How a potential on H polarizes the rest of HNF⁺

HNF⁺ lies in the yz plane, with z pointing from N to F and H on the +y side. It has N–H = 1.07 Å, N–F = 1.23 Å and ∠HNF = 106°. Ĥ is the Coulomb Hamiltonian of 12 electrons (4 more are frozen) in 9 orbitals: 3a′² 4a′² 5a′² 6a′² 1a″² 7a′² of Hartree–Fock (RHF) in cc-pVDZ, and the 3 virtual combinations closest to the STO-3G space. Its rounded integrals define a finite-basis problem, not the continuum one. Energies are in Eh, with totals counted from E(RHF) = −153.940 Eh. The Fock levels are 3a′ −2.163 (74% on F), 4a′ −1.497 (51% on N), 5a′ −1.222 (59% on F), 6a′ −1.142 (59% on F), 1a″ −1.117 (84% on F), 7a′ −0.915 (63% on N), 2a″ −0.314 (84% on N), 8a′ 0.104 (65% on H) and 9a′ 0.139 (59% on N). Percentages are uncertified weights of orbitals on atoms and, below, of vectors in excitations i → a of the RHF determinant (only the largest are listed).

ψ is the lowest of 1316 ¹A′ states (in Cs), with energy E₀. Let O_b be the number of valence electrons on atom b, in Löwdin-orthogonalized projections of the valence STO-3G functions. Adding −εO_a to Ĥ, where a is H, changes ⟨O_b⟩ by εR_b to first order. Bound R_b, first when b is F. Bounds are rounded outwards. Widths are taken from the printed bounds; other table entries, intermediate steps and diagnostics use unrounded values.

As an exception, the self-response's ratio to the uncoupled one comes from the printed numbers. Its range is rounded outwards.

R_b = 2⟨f|K⁻¹|g⟩, where K = Ĥ − E₀, and f and g are the parts of O_aψ and O_bψ orthogonal to ψ. An untimed diagonalization, then verified, supplies ψ and the gap in K ⪰ Δ for each symmetry in which f has a part:
symmetry | states | lowest state | Δ | f consists of | ‖f‖ | ‖g‖ | ⟨f, g⟩
¹A′ | 1315 | 90% 7a′² → 2a″² | 0.233 | 31% 4a′ → 8a′ and 23% 5a′ → 8a′ | 0.6119 | 0.7295 | −0.0374

For any x and y, with residuals r = f − Kx and s = g − Ky, J = ⟨f, y⟩ + ⟨x, s⟩ is off by ⟨r|K⁻¹|s⟩. As ‖2K⁻¹ − 1/Δ‖ ≤ 1/Δ, R_b lies in 2J + (⟨r, s⟩ ± ‖r‖‖s‖)/Δ (Barnsley–Robinson). With x = y = 0 this is (−0.03738 ± 0.6119×0.7295)/0.233 ≈ [−2.08, 1.76]. Taking x = f/ω, with f's mean excitation energy ω = 1.01, and y likewise, gives −0.1335 + (−0.006067 ± 0.1628×0.3178)/0.233 ≈ [−0.39, 0.07]. Later rows make J stationary in larger spaces: the span of O_cψ over all atoms c, or excitations of the determinant. Widths are relative to the uncertified R_b = −0.167.
x and y | dimension | ms | 2J | centre shift | ± | R_b | relative width | R_a
x = y = 0 | 0 | 5 | 0 | −0.16 | 1.916 | [−2.08, 1.76] | 2300% | [0.00, 3.22]
x ∝ f, y ∝ g | 1 | 8 | −0.134 | −0.026 | 0.222 | [−0.39, 0.07] | 275% | [0.74, 0.97]
span of all O_cψ | 2 | 7 | −0.134 | −0.068 | 0.214 | [−0.42, 0.02] | 263% | [0.74, 0.97]
singles | 11 | 27 | −0.129 | −0.084 | 1.042 | [−1.26, 0.84] | 1260% | [0.63, 2.04]
up to doubles | 105 | 27 | −0.158 | −0.01 | 0.721 | [−0.89, 0.56] | 868% | [0.67, 1.90]
up to triples | 395 | 18 | −0.165 | −0.009 | 0.136 | [−0.32, −0.03] | 174% | [0.78, 0.92]
up to quadruples | 890 | 50 | −0.1674 | 0.0042 | 0.0196 | [−0.183, −0.143] | 24% | [0.788, 0.820]
up to quintuples | 1215 | 98 | −0.16697 | 0.00052 | 0.00121 | [−0.1677, −0.1652] | 1.5% | [0.78977, 0.79039]

The 2 vectors made from the correlated ψ give an interval 3.3 times narrower than the 105 excitations of the determinant.

For all atoms, beside the uncertified sum over uncoupled RHF orbitals:
b | bonds from H | ⟨f, g⟩ | uncoupled | x ∝ f, y ∝ g | span of all O_cψ | up to quintuples | first of all the trial spaces to fix the sign
H | 0 | 0.3744 | 0.681 | [0.74, 0.97] | [0.74, 0.97] | [0.78977, 0.79039] | x ∝ f, y ∝ g
N | 1 | −0.3371 | −0.656 | [−0.91, −0.43] | [−0.86, −0.44] | [−0.6250, −0.6222] | x ∝ f, y ∝ g
F | 2 | −0.0374 | −0.026 | [−0.39, 0.07] | [−0.42, 0.02] | [−0.1677, −0.1652] | up to triples

Alternation of the sign with the number of bonds provably fails at F. By the best bounds on R_a, the self-response is 1.15 to 1.17 times the uncoupled one.